Four neutrons in the 0j15/2 shell with a Gaussian force: bounds on the lowest I = 18 level

Four neutrons occupy one j = 15/2 orbit, a finite basis of 16 states. In MeV,
H = −2 n₀ − 1.66 n₂ − 1.09 n₄ − 0.54 n₆ − 0.12 n₈ + 0.23 n₁₀ + 0.64 n₁₂ + 1.48 n₁₄,
where n_J counts the pairs of angular momentum J = 0, 2, …, 14. The pair energies come, scaled and rounded, from an attraction ∝ exp(−r²/μ²) in even partial waves, and a repulsion half as strong in odd ones, with μ = 2 in units of the oscillator length. Bound E, the lowest of the three levels with total spin I = 18.

Bounds are rounded outwards (lower ones down, upper ones up), and the certificate's collected terms down. Gaps and percentages come from the printed numbers.

⟨H⟩ depends only on the mean n_J ≥ 0, so minimizing it under any conditions that every state obeys bounds E from below. There are 4·3/2 = 6 pairs, so E ≥ 6·(−2) = −12. Written as a sum over pairs, I² fixes X = 6 n₂ + 20 n₄ + 42 n₆ + 72 n₈ + 110 n₁₀ + 156 n₁₂ + 210 n₁₄ at I(I + 1) + 4·2·j(j + 1) = 342 + 510 = 852. These sum rules give 2.11, at n₀ = 68/35 and n₁₄ = 142/35.

The square of the rank-k multipole operator (k = 2, …, 15) can't be negative. Recoupled into pairs, it is G_k = 4 + 2 Σ R_k(J) n_J ≥ 0, with R_k(J) = −16{15/2 15/2 J; 15/2 15/2 k} (a 6j symbol). With v particles unpaired (the seniority), the quasi-spin Casimir gives n₀ = (4 − v)(14 − v)/32. Only v = 4 occurs here, so n₀ = 0.

Of these 15 inequalities the minimum violates five. Each step imposes the violated one that raises the bound most. Only the closest runners-up are named, and bounds come from the unrounded minima.
1. G₃ = 4 − (881790 n₀ + 642694 n₂ + 194470 n₄ − 236642 n₆ − 400722 n₈ − 164970 n₁₀ + 294294 n₁₂ + 248430 n₁₄)/440895 is −2.17 there. Imposing G₃ ≥ 0 gives E ≥ 2.60, at n₀ ≈ 0.3900, n₁₀ ≈ 0.5036 and n₁₂ ≈ 5.106. In its place, n₀ ≤ 0 would give 2.55, G₇ (which was −1.3) would give 2.26 and G₅ (which was −3.5) would give 2.21.
2. Imposing n₀ ≤ 0 gives E ≥ 2.65, at n₂ ≈ 0.453, n₁₀ ≈ 0.348 and n₁₂ ≈ 5.20. In its place, G₂ (which was −0.068) would give 2.60.
Now all 15 hold. For a certificate, subtract the conditions with rounded multipliers, collect terms, and give all 6 pairs the lowest coefficient:
H ≥ H − 0.23 G₃ − 0.1305 (−n₀) − 0.01412 (X − 852)
≥ 11.110 − 1.410 n₀ − 1.410 n₂ − 1.271 n₄ − 1.257 n₆ − 1.346 n₈ − 1.410 n₁₀ − 1.410 n₁₂ − 1.356 n₁₄
≥ 11.110 − 6·1.410 ≥ 2.65.
Leaving out one group at a time, the linear program falls to 2.55 without the odd-rank G_k and to 2.60 without seniority, and can spare the even-rank G_k.

Trial states in this sector bound E from above. One of greatest G₂, with n_J ≈ 0, 0, 0.86, 0.08, 0.64, 0.79, 1.18, 2.45, gives E ≤ 3.51. The best I = 18 vector in 9 determinants (4 ms), with n_J ≈ 0, 0, 0.62, 0.31, 0.01, 1.09, 2.37, 1.60, gives E ≤ 3.30. The best vector's excess of 0.65 MeV over 2.65 comes from the certificate's terms (multiplier times value in the unrounded state), led by 0.23·1.83 for G₃ (65%), 0.054·1.60 for n₁₄ (13%), 0.139·0.616 for n₄ (13%) and 0.153·0.308 for n₆ (7%). The other 2% is rounding and smaller terms.

For O of the form a†a†a† (T1) or a†a†a (T2), the three-body terms of O†O + OO† ≥ 0 cancel, which leaves 40 matrix conditions on the n_J, of size ≤ 8. Step 2 violates twelve, above all T2 at rank 3/2. That one implies 163 n₀ + 21 n₂ + 13 n₄ + 156 n₆ + n₈ + 97 n₁₀ − 43 n₁₂ + 23 n₁₄ ≥ 0, where step 2 has −180, and this cut alone gives 2.74. With all 40, a minimum (uncertified) has n_J ≈ 0, 0.93, 0.00, 0.00, 0.20, 0.83, 2.00, 2.04.
conditions | E ≥ | gap | time
sum rules | 2.11 | 34% | <1 ms
linear program | 2.65 | 19% | 1 ms
+ T1 | 2.65 | 19% | 20 ms
+ T2 | 2.92 | 11% | 70 ms
Gaps to the upper bound are shares of the 3.48 MeV spread of the pair energies. So 2.92 ≤ E ≤ 3.30 MeV, with the lower bound from the T2 row, whose own certificate isn't printed.

Nearby spins have these numbers of levels, two lower bounds and upper bound.
I | levels | linear program | + T1, T2 | E ≤
14 | 5 | 0.69 | 0.86 | 1.20
15 | 3 | 1.21 | 1.45 | 2.03
16 | 4 | 1.66 | 1.91 | 2.13
17 | 2 | 2.14 | 2.40 | 3.14
18 | 3 | 2.65 | 2.92 | 3.30
19 | 1 | 3.20 | 3.47 | 4.16
20 | 2 | 3.78 | 4.05 | 4.39
21 | 1 | 4.40 | 4.66 | 5.02
A further trial vector, of unrestricted spin, puts the ground state at or below −2.25. Run on all 23 possible spins, listed or not, the linear program proves that it has I = 0, the least bound among the rest being −2.19 at I = 2.